Model of an ion on its first red and second blue sidebands with a Stark term and a Kerr term: seventh level of a sector

A doublet (σz = ±1, σ₊ = σ₋† = |↑⟩⟨↓|) couples to an untruncated oscillator a. In units of a's quantum,
H = a†a + 1.5σz + 0.25σz a†a + 0.1a†²a² + (aσ₊ + a†σ₋) + 0.25(a†²σ₊ + a²σ₋).
Enclose the seventh-lowest eigenvalue E among the states that H connects to |0,↑⟩ (no quanta).

Bounds are rounded outwards (lower ones down, upper ones up). Gaps come from the printed numbers.

a²σ₋ annihilates |0,↑⟩, and a†σ₋ and a†²σ₊ alternately generate |0,↑⟩, |1,↓⟩, |3,↑⟩, |4,↓⟩, |6,↑⟩, …. In this chain d(n) = ⟨n|H|n⟩ and β(n) = ⟨n−1|H|n⟩², counting sites from 0.
|3j,↑⟩: d(2j) = 3j + 1.5 + 0.25(3j) + 0.1(3j)(3j−1) = 0.9j² + 3.45j + 1.5, β(2j) = 0.0625(3j)(3j−1).
|3j+1,↓⟩: d(2j+1) = (3j+1) − 1.5 − 0.25(3j+1) + 0.1(3j+1)(3j) = 0.9j² + 2.55j − 0.75, β(2j+1) = 3j+1.
Thus d = 1.5, −0.75, 5.85, 2.7, 12, 7.95, 19.95, 15, … and β = 0, 1, 0.375, 4, 1.875, 7, 4.5, 10, ….

For any weight q > 0, a link can lower the energy by at most qψ(n)² + (β/q)ψ(n−1)², by a completed square. So H ≥ diag R, with R(n) = d(n) − q(n) − β(n+1)/q(n+1) and q(0) = 0. For the tail, q(2j) = 0.625(3j) and q(2j+1) = 0.625(3j+1) give
R(2j) = 0.9j² + 3.45j + 1.5 − 0.625(3j) − 1.6 = 0.9j² + 1.575j − 0.1,
R(2j+1) = 0.9j² + 2.55j − 0.75 − 0.625(3j+1) − 0.1(3j+2) = 0.9j² + 0.375j − 1.575.
Beyond site 10, R(n) ≥ R(11) = 22.8 ≥ x = 13.613, so there the pivots of H − x, eliminated inwards by p(n) = d(n) − x − β(n+1)/p(n+1), are at least q(n). From q(11) = 10, rounding down:
p(10): 27.637 − 16/10 → 26.037
p(9): 10.237 − 13.125/26.037 → 9.732
p(8): 16.087 − 13/9.732 → 14.751
p(7): 1.387 − 8.25/14.751 → 0.827
p(6): 6.337 − 10/0.827 → −5.755
p(5): −5.663 + 4.5/5.755 → −4.882
p(4): −1.613 + 7/4.882 → −0.18
p(3): −10.913 + 1.875/0.18 → −0.497
p(2): −7.763 + 4/0.497 → 0.285
p(1): −14.363 − 0.375/0.285 → −15.679
p(0): −12.113 + 1/15.679 → −12.05
With six negative pivots, Sylvester's law of inertia allows at most six levels below x, so E ≥ 13.613.

Cutting the chain after site 10 can only raise each level (Ritz). At x = 13.615, rounding up:
p(10): 27.635 → 27.635
p(9): 10.235 − 13.125/27.635 → 9.761
p(8): 16.085 − 13/9.761 → 14.754
p(7): 1.385 − 8.25/14.754 → 0.826
p(6): 6.335 − 10/0.826 → −5.771
p(5): −5.665 + 4.5/5.771 → −4.885
p(4): −1.615 + 7/4.885 → −0.182
p(3): −10.915 + 1.875/0.182 → −0.612
p(2): −7.765 + 4/0.612 → −1.229
p(1): −14.365 + 0.375/1.229 → −14.059
p(0): −12.115 + 1/14.059 → −12.043
Seven are negative, so E < 13.615.

Likewise, with more digits and enough sites to converge, for levels 1 to 8:
level | uncoupled | lower | upper
1 | −0.75 | −1.1853 | −1.1852
2 | 1.5 | 1.5601 | 1.5602
3 | 2.7 | 1.8977 | 1.8978
4 | 5.85 | 6.2969 | 6.2970
5 | 7.95 | 6.9247 | 6.9248
6 | 12 | 12.8711 | 12.8712
7 | 15 | 13.6139 | 13.6140
8 | 19.95 | 21.2217 | 21.2218
Levels 2 and 3 stay at least 0.337 apart.

Levels 6 to 8 have the mean spacing D ≈ 4.18. Each row is a separate certificate, whose pivots keep more digits than the worked ones.
last site kept | lower (pivots) | upper (chain cut there) | gap/D | time
6 | 7.6 (tail) | 20.4 | 3.1 | 3 ms
7 | 13.50 | 13.86 | 0.086 | 3 ms
8 | 13.610 | 13.629 | 0.0045 | 4 ms
9 | 13.6124 | 13.6148 | 5.7e-4 | 4 ms
11 | 13.6139905 | 13.6139925 | 4.8e-7 | 4 ms
12 | 13.613991900 | 13.613991922 | 5.3e-9 | 4 ms
(tail): set by the least R further out.

The uncertified eigenvector's largest weights are 51% on |6,↑⟩, 30% on |10,↓⟩ and 15% on |7,↓⟩, with ⟨a†a⟩ ≈ 7.46 and ⟨σz⟩ ≈ 0.085.